Levels of a power plus a logarithm, bounded by its classical partition function

In the continuum in three dimensions, H = −∇² + V(r) (ħ = 1, mass ½), with V(r) = r² − 0.2 ln r. Bound the lowest level E for ℓ = 0, 1, 2, 3, 5, 6 and 7, from integrals of the Boltzmann factor e^(−tV). Errors, in brackets, are relative to the kinetic energy.

Bounds are rounded outwards (lower ones down, upper ones up). Errors come from the printed numbers, unless stated otherwise.

Dividing out r^ℓ makes each of these levels a ground state in D = 3 + 2ℓ dimensions. There the classical partition function is Z = cJ/t^(D/2), with J = ∫r^(D−1) e^(−tV) dr and c = 2^(1−D)/Γ(D/2). Golden–Thompson gives e^(−tE) ≤ Z for every t (Symanzik's bound). One can instead bound the kinetic energy by the density's entropy (log-Sobolev), and then use Gibbs' variational principle. That raises the bound to E ≥ (D ln(e/2) − ln Z)/t, which is exact for an oscillator. For comparison, Hardy's inequality gives E ≥ min[V + 0.25(D − 2)²/r²]. From above, ψ = e^(−tV/2) has the energy ⟨V⟩ + 0.25t²⟨V′²⟩, where V′ = 2r − 0.2/r. Integrals are enclosed in interval arithmetic, and errors are measured from the middle of a validated node count's interval.

For ℓ = 0, D = 3, c = 1/(2√π) and 2.99443 < E < 2.99444, with a kinetic energy near 1.45.
- Hardy's inequality gives the minimum of V + 0.25/r², at r ≈ 0.74, so E ≥ 1.06 (133%).
- Symanzik, at t = 1.4: J ≈ 0.2588 and ln Z ≈ −3.122, so E ≥ 2.23 (53%).
- Log-Sobolev, at t = 1.03: J ≈ 0.426246, so tE is at least about 0.92056 + 2.16259, and E ≥ 2.9933 (0.078%). Numerically, Gibbs' step causes 81% of the unrounded error.
- The trial state, at t = 1.02: ⟨V⟩ ≈ 1.55979 and ⟨V′²⟩ ≈ 5.550127, so E ≤ 3.0034 (0.62%).

The log-Sobolev bound in the other sectors:
ℓ | c | t | J | ln Z | lower
1 | 1/(12√π) | 1.02 | 0.6799346 | −3.492537 | 4.92823 (0.015%)
2 | 1/(120√π) | 1.014 | 1.770561 | −4.837220 | 6.88874 (0.0052%)
3 | 1/(1680√π) | 1.011 | 6.372100 | −6.196215 | 8.86042 (0.0024%)
5 | 1/(665280√π) | 1.008 | 163.75709 | −8.9337372 | 12.820261 (0.00076%)
6 | 1/(17297280√π) | 1.007 | 1080.2585 | −10.3057862 | 14.804943 (0.00050%)
7 | 1/(518918400√π) | 1.006 | 8221.9023 | −11.6759129 | 16.791660 (0.00033%)

The other two lower bounds, the trial state's upper bound, and the true level with its uncertified kinetic energy:
ℓ | Hardy | Symanzik | trial state | E between | ⟨T⟩
1 | 2.95 (81%) | 3.63 (53%) | 4.9304 (0.074%) | 4.928589 and 4.928590 | 2.45
2 | 4.90 (58%) | 5.06 (53%) | 6.88965 (0.021%) | 6.888920 and 6.888921 | 3.45
3 | 6.87 (45%) | 6.51 (53%) | 8.86093 (0.0090%) | 8.860527 and 8.860528 | 4.45
5 | 10.82 (31%) | 9.41 (53%) | 12.82048 (0.0026%) | 12.8203097 and 12.8203098 | 6.45
6 | 12.81 (27%) | 10.86 (53%) | 14.80511 (0.0017%) | 14.8049799 and 14.8049800 | 7.45
7 | 14.79 (24%) | 12.32 (53%) | 16.791782 (0.0011%) | 16.7916882 and 16.7916883 | 8.45

Hardy beats Symanzik for ℓ = 3, 5, 6 and 7, but never beats log-Sobolev here.